Certified correlations of a spin-(½, ½, 1) Heisenberg strip with three sites, one triangle and one hexagon per cell

Each cell n ∈ ℤ has spins aₙ, bₙ and cₙ of lengths ½, ½ and 1 (ħ = 1), and

H = Σₙ [0.5 (aₙ·bₙ + aₙ·bₙ₊₁ + bₙ·cₙ + cₙ·aₙ₊₂) + aₙ·cₙ].

Bound the mean of O = aₙ·aₙ₊₁, averaged over n, in every ground state, and then other correlations.

Bounds, including those on probabilities, are rounded outwards (lower ones down, upper ones up). Widths and probabilities come from the printed bounds.

The spectrum of O runs from −0.75 to 0.25. A matrix-product state of bond dimension χ = 48 has energy at most U = −1.4999 per cell. A ground state of H is a trial state for H + tΣₙO, so if that operator's energy is at least L(t), then t⟨O⟩ ≥ L(t) − U.

For t = 1, that operator is the sum of the translates of

K = −0.3 a₂·b₂ + 0.8 a₃·b₃ + 0.2 a₂·c₂ + 0.8 a₃·c₃ + 0.5 a₂·b₃ + 0.1 b₂·c₂ + 0.4 b₃·c₃ + 0.5 c₁·a₃ + a₂·a₃.

The lowest sectors of K begin at −1.667 for total spin 0, −1.877 for 1 and −1.771 for 2. So ⟨O⟩ ≥ (−1.877 + 1.4999)/1 ≥ −0.378.

For t = −1, take

K = 0.15 a₂·b₂ + 0.35 a₃·b₃ + 0.15 a₂·c₂ + 0.85 a₃·c₃ + 0.5 a₂·b₃ + 0.05 b₂·c₂ + 0.45 b₃·c₃ + 0.5 c₁·a₃ − a₂·a₃.

The lowest sectors of K begin at −1.606 for total spin 0, −1.654 for 1 and −1.655 for 2. So ⟨O⟩ ≤ (−1.655 + 1.4999)/(−1) ≤ 0.156.

Averaged over translations, any state's density matrix on the consecutive sites c₁, a₂, b₂, c₂, a₃, b₃, c₃, a₄, b₄ (written c₁…b₄) has equal marginals on its first and last six spins. Minimizing the energy over all such matrices, at round values of t picked with hindsight from the optimization below, gives:

t | L(t) | ⟨O⟩
−1 | −1.583 | ≤ 0.084
−0.5 | −1.536 | ≤ 0.073
−0.2 | −1.5389 | ≤ 0.195
0.5 | −1.635 | ≥ −0.271
1 | −1.761 | ≥ −0.262
2 | −2.090 | ≥ −0.296

With t optimized for each side, and shown rounded, the interval closes as follows. Each row rests on separate certificates, which are not printed. Widths are fractions of the operator's spectral range.

best cluster tried of each length, by L(0) | L(0) | best t (lower, upper) | ⟨O⟩ | width | time
c₁…b₃ | −1.905 | 1.89, −7.41 | −0.509 to 0.240 | 75% | 0.1 s
c₁…c₃ | −1.629 | 0.987, −1.15 | −0.372 to 0.132 | 50% | 0.1 s
c₁…a₄ | −1.609 | 1.23, −0.97 | −0.313 to 0.111 | 42% | 0.3 s
c₁…b₄ | −1.555 | 0.79, −0.63 | −0.258 to 0.066 | 32% | 0.9 s

Without any U, c₁…b₄ allows −0.501 to 0.25; with U = −0.99999 (χ = 1), −0.465 to 0.25; with U = −1.336 (χ = 2), −0.376 to 0.223; with U = −1.43 (χ = 4), −0.323 to 0.152; with U = −1.478 (χ = 8), −0.283 to 0.098.

The same method bounds other means. The last two columns, from the density matrix that gives L(0) and from the trial state, are uncertified.

operator | spectral range | proved on c₁…b₄ | width | at L(0) | trial state
aₙ·bₙ | 1 | 0.123 to 0.25 | 13% | 0.233 | 0.230
aₙ·cₙ | 1.5 | −0.978 to −0.645 | 22% | −0.861 | −0.883
aₙ·bₙ₊₁ | 1 | −0.392 to −0.0007 | 39% | −0.208 | −0.191
bₙ·cₙ | 1.5 | −0.997 to −0.679 | 21% | −0.915 | −0.894
cₙ·aₙ₊₂ | 1.5 | −0.756 to −0.198 | 37% | −0.497 | −0.380
cₙ·aₙ₊₁ | 1.5 | −0.098 to 0.423 | 35% | 0.230 | 0.195
bₙ·aₙ₊₁ | 1 | −0.280 to 0.060 | 34% | −0.112 | −0.098
cₙ·bₙ₊₁ | 1.5 | −0.070 to 0.471 | 36% | 0.290 | 0.273
aₙ·aₙ₊₁ | 1 | −0.258 to 0.066 | 32% | −0.105 | −0.086

These averages over n have consequences. The term 0.5 aₙ·bₙ has a positive mean energy, at least 0.061. The spins aₙ and cₙ are entangled for at least some n, as −0.645 < −0.5, the limit for separable states. The spins bₙ and cₙ are entangled for at least some n, as −0.679 < −0.5. The spins cₙ and aₙ₊₂ add up to ½ with mean probability 46.5 to 83.8%. The signs of ⟨cₙ·aₙ₊₁⟩, ⟨bₙ·aₙ₊₁⟩, ⟨cₙ·bₙ₊₁⟩ and ⟨aₙ·aₙ₊₁⟩ stay open.